Adding strictly correlated electrons to 6 sites of a triangular lattice

A finite lattice model has any number of electrons, at most one per site. Along two unit vectors at 60°, the sites are A (1,0), B (3,0), C (4,0), D (1,1), E (2,1), F (0,2):

  A   B C
   D E
  F

The softened Coulomb pair energy 120/√(r² + 1) is rounded to w = 85, 60, 54, 42, 38, 33 at squared distances r² = 1, 3, 4, 7, 9, 12. For 0 ≤ x ≤ 0.7 the mean occupations are ρ = A 0.5, B 0.1 + x, C x, D 0.6, E 0.3 + x, F 0.9. A plan is a mixture of configurations (lists of occupied sites) with these means, and V(x) is the least mean repulsion of any plan.

The pair energies are
   B  C  D  E  F
A 54 38 85 60 60
B    85 60 85 42
C       42 60 33
D          85 85
E             60

Lower bounds. For a potential u on the sites, let c be the least of repulsion minus summed u over the 64 configurations. Averaging over a plan gives V(x) ≥ c + Σ u_i ρ_i(x), a line of slope u_B + u_C + u_E. Each u below is optimal at the stated x, and a configuration that attains c is in brackets.
1. At x = 0, u = (127, 102, 75, 158, 126, 127) has c = 156 − 356 = −200 (ABF) and Σuρ = 320.6 + 303x, so V ≥ 120.6 + 303x.
2. At x = 0.7, u = (225, 272, 220, 285, 290, 220) has c = 577 − 1227 = −650 (ABCEF) and Σuρ = 595.7 + 782x, so V ≥ −54.3 + 782x.
3. Lines 1 and 2 cross at x ≈ 0.37, where u = (185, 185, 135, 239, 228, 185) has c = 361 − 783 = −422 (ABEF) and Σuρ = 489.3 + 548x, so V ≥ 67.3 + 548x.
4. Lines 1 and 3 cross at x ≈ 0.22, where u = (174, 158, 131, 224, 201, 174) has c = 311 − 680 = −369 (ACEF) and Σuρ = 454.1 + 490x, so V ≥ 85.1 + 490x.
5. Lines 2 and 3 cross at x ≈ 0.52, where u = (192, 212, 160, 248, 230, 187) has c = 361 − 821 = −460 (ABEF) and Σuρ = 503.3 + 602x, so V ≥ 43.3 + 602x.
6. Lines 1 and 4 cross at x ≈ 0.19, where u = (145, 102, 75, 195, 145, 145) has c = 230 − 485 = −255 (ADE) and Σuρ = 373.7 + 322x, so V ≥ 118.7 + 322x.
7. Lines 3 and 4 cross at x ≈ 0.31, where u = (181, 181, 131, 231, 224, 181) has c = 361 − 767 = −406 (ABEF) and Σuρ = 477.3 + 536x, so V ≥ 71.3 + 536x.
8. Lines 3 and 5 cross at x ≈ 0.44, where u = (190, 190, 140, 244, 228, 185) has c = 361 − 793 = −432 (ABEF) and Σuρ = 495.3 + 558x, so V ≥ 63.3 + 558x.
9. Lines 2 and 5 cross at x ≈ 0.54, where u = (221, 268, 216, 277, 286, 216) has c = 577 − 1207 = −630 (ABCEF) and Σuρ = 583.7 + 770x, so V ≥ −46.3 + 770x.
10. Lines 5 and 8 cross at x ≈ 0.45, where u = (190, 210, 160, 244, 228, 185) has c = 361 − 813 = −452 (ABEF) and Σuρ = 497.3 + 598x, so V ≥ 45.3 + 598x.

Upper bounds. At both ends, and wherever the highest line changes, a plan attains it:
x = 0: 0.5 DF + 0.3 AEF + 0.1 ABF + 0.1 AD costs 0.5·85 + 0.3·180 + 0.1·156 + 0.1·85 = 120.6.
Lines 1 and 6, x = 1.9/19 = 0.1: 0.4 AEF + 0.2 BDF + 0.2 DF + 0.1 AD + 0.1 CDF costs 0.4·180 + 0.2·187 + 0.2·85 + 0.1·85 + 0.1·160 = 150.9.
Lines 6 and 4, x = 33.6/168 = 0.2: 0.4 AEF + 0.3 BDF + 0.2 CDF + 0.1 ADE costs 0.4·180 + 0.3·187 + 0.2·160 + 0.1·230 = 183.1.
Lines 4 and 7, x = 13.8/46 = 0.3: 0.4 BDF + 0.3 ACEF + 0.1 ADE + 0.1 AEF + 0.1 DEF costs 0.4·187 + 0.3·311 + 0.1·230 + 0.1·180 + 0.1·230 = 232.1.
Lines 7 and 3, x = 4/12 = 1/3: 11/30 BDF + 1/3 ACEF + 2/15 DEF + 0.1 ADE + 1/15 ABEF costs (11/30)·187 + (1/3)·311 + (2/15)·230 + 0.1·230 + (1/15)·361 = 7499/30.
Lines 3 and 8, x = 4/10 = 0.4: 0.3 BDF + 0.2 ABEF + 0.2 ACEF + 0.2 CDEF + 0.1 ADE costs 0.3·187 + 0.2·361 + 0.2·311 + 0.2·365 + 0.1·230 = 286.5.
Lines 8 and 10, x = 18/40 = 0.45: 0.3 ABEF + 0.25 BDF + 0.25 CDEF + 0.1 ACDE + 0.1 ACEF costs 0.3·361 + 0.25·187 + 0.25·365 + 0.1·370 + 0.1·311 = 314.4.
Lines 10 and 5, x = 2/4 = 0.5: 0.4 ABEF + 0.3 CDEF + 0.1 ACDE + 0.1 BCDF + 0.1 BDF costs 0.4·361 + 0.3·365 + 0.1·370 + 0.1·347 + 0.1·187 = 344.3.
Lines 5 and 9, x = 89.6/168 = 8/15: 0.4 ABEF + 4/15 CDEF + 1/6 BCDF + 0.1 ACDE + 1/15 BDEF costs 0.4·361 + (4/15)·365 + (1/6)·347 + 0.1·370 + (1/15)·417 = 10931/30.
Lines 9 and 2, x = 8/12 = 2/3: 0.4 ABCEF + 1/3 BDEF + 2/15 CDEF + 0.1 ACDE + 1/30 BCDF costs 0.4·577 + (1/3)·417 + (2/15)·365 + 0.1·370 + (1/30)·347 = 14011/30.
x = 0.7: 0.4 ABCEF + 0.3 BDEF + 0.1 ACDE + 0.1 BCDEF + 0.1 CDEF costs 0.4·577 + 0.3·417 + 0.1·370 + 0.1·637 + 0.1·365 = 493.1.
Mixing neighbouring plans attains it in between, so V is exact throughout. Its greatest sag below its end-to-end chord is 48.14, and relative to that the largest gap was 75% with 2 lines, 11% with 3, 8.4% with 4, 3.5% with 5, 3.1% with 6 to 8 and 0.38% with 9.

At a kink two potentials are optimal, so their difference stops a combination of counts n from fluctuating:
x | slope | in every optimal plan
0.1 | 303 → 322 | 37n(D) + 19n(E) + 18n(AF) = 55, and also n(DE) = 1
0.2 | 322 → 490 | 56n(BCE) + 29n(ADF) = 114
0.3 | 490 → 536 | 23n(BE) + 7n(ADF) = 37
1/3 | 536 → 548 | 2n(D) + n(ABCEF) = 4
0.4 | 548 → 558 | n(ABCD) = 2
0.45 | 558 → 598 | n(BC) = 1
0.5 | 598 → 602 | 2n(D) + n(ABEF) = 4
8/15 | 602 → 770 | 56n(BCE) + 29n(ADF) = 170
2/3 | 770 → 782 | 2n(D) + n(ABCEF) = 5
For any bias b between 322 and 490, V(x) − bx is least at x = 0.2. Of the slope's overall rise of 479, the kinks where the total number is sharp carry 168 at x = 0.2 (three electrons) and 168 at x = 8/15 (four electrons).